12 repelling beads joined by 11 springs into a tree

Classical beads a to l move in three dimensions. Each of the springs ab, bc, bj, bk, bl, cd, cg, ch, ci, de, df has the energy r²/2, and each of the 66 pairs of beads adds −ln r, r being their distance. Springs can cross. Enclose the lowest energy E₀.

Bounds are rounded outwards (lower ones down, upper ones up), the best c down, and energies in other dimensions up. Unless stated otherwise, gaps come from the printed bounds.

For any w > 0, −ln r ≥ m(w) − wr²/2 with m = (1 + ln w)/2, and equality at w = 1/r². Giving each pair a weight w leaves Σ m(w) plus a quadratic form in the positions, with the matrix Ω = L − L(w), where L is the springs' graph Laplacian and L(w) that of the weights. So Ω ⪰ 0 proves E₀ ≥ Σ m(w).

Equal weights. The degrees are 1, 5, 5, 3, 1, 1, 1, 1, 1, 1, 1, 1, and det(λ − L) = λ(λ − 1)⁶(λ⁵ − 16λ⁴ + 86λ³ − 172λ² + 89λ − 12). Its lowest nonzero root, 0.2148, must cover the eigenvalue 12w of L(w), so w = 0.0179 and E₀ ≥ −99.76.

Paths. There are 11, 23, 24, 8 pairs at graph distances D = 1, 2, 3, 4. Try w = c/D². By Cauchy–Schwarz a pair's r² is at most D times the sum of r² along a shortest path, so it loads each spring there by c/D, shared equally among such paths. The loads, divided by c, are
bc: 1 + 8/2 + 18/3 + 8/4 = 13
cd: 1 + 6/2 + 12/3 + 8/4 = 10
cg ch ci: 1 + 4/2 + 6/3 = 5
ab bj bk bl: 1 + 4/2 + 4/3 + 2/4 = 4.8333
de df: 1 + 2/2 + 4/3 + 4/4 = 4.3333
Loads up to 1 keep Ω ⪰ 0, so c ≈ 0.07692. The unrounded c gives m ≈ −0.7825, −1.4756, −1.8811, −2.1688 and E₀ ≥ −105.05. Testing Ω directly allows c = 0.1372, for −85.95.

Free weights. E is convex in the Gram matrix of the beads, so its minimum in 11 dimensions is easy to find, and its unrounded distances give the best w, here rounded down.
pairs | D | r | w | m | r in 3D
ab bj bk bl | 1 | 1.959 | 0.26 | −0.1735 | 1.96
bc | 1 | 4.582 | 0.0476 | −1.0225 | 4.59
cd | 1 | 3.785 | 0.0698 | −0.8311 | 3.79
cg ch ci | 1 | 1.666 | 0.36 | −0.0108 | 1.66
de df | 1 | 1.871 | 0.285 | −0.1276 | 1.87
ac cj ck cl | 2 | 5.970 | 0.028 | −1.2878 | 5.98
aj ak al jk jl kl | 2 | 2.554 | 0.153 | −0.4387 | 2.20–3.12
bd | 2 | 8.365 | 0.0142 | −1.6273 | 8.38
bg bh bi | 2 | 5.141 | 0.0378 | −1.1377 | 5.15
ce cf | 2 | 5.473 | 0.0333 | −1.2011 | 5.48
dg dh di | 2 | 3.862 | 0.067 | −0.8515 | 3.85–3.86
ef | 2 | 1.928 | 0.269 | −0.1565 | 1.91
gh gi hi | 2 | 2.841 | 0.123 | −0.5478 | 2.81–2.84
ad dj dk dl | 3 | 9.673 | 0.0106 | −1.7735 | 9.69
ag ah ai gj gk gl hj hk hl ij ik il | 3 | 6.463 | 0.0239 | −1.3669 | 6.07–6.85
be bf | 3 | 10.015 | 0.00997 | −1.8041 | 10.03
eg eh ei fg fh fi | 3 | 5.443 | 0.0337 | −1.1951 | 5.19–5.69
ae af ej ek el fj fk fl | 4 | 11.299 | 0.00783 | −1.9249 | 11.19–11.45
Ω has the diagonal 0.155, 3.765, 3.624, 2.103, 0.27, 0.27, 0.126, 0.126, 0.126, 0.155, 0.155, 0.155, and exact elimination finds only the positive pivots 0.155, 0.233, 0.740, 1.41, 0.0009, 0.0007, 0.002, 0.002, 0.0008, 0.001, 0.001. So E₀ ≥ −72.10. Weights of 14 digits (0.02 s) give −72.03, and with the best of 150 descents in 3D,
−72.03 ≤ E₀ ≤ −71.81.

Relative to the spring energy, which the virial theorem fixes at 33, the gap is 85% with equal weights, 101% with paths, 43% with the best c and 0.67% with free weights. The relaxed optimum spans 8 dimensions (numerically), with Σx² = 214, 4.04, 4.04, 3.26, 3.26, 3.26, 1.86, 0.0342 along its principal axes. The trial has Σx² = 215, 10.6, 8.90. Of the gap, from unrounded values, under 0.1% is the quadratic form Ω, and the tangents lose over 99.9%, led by the rows of aj (84.4%), ag (11.1%) and eg (4.1%). The best energies found in 1D (−65.53) and in 2D (−70.66) obey the same bound.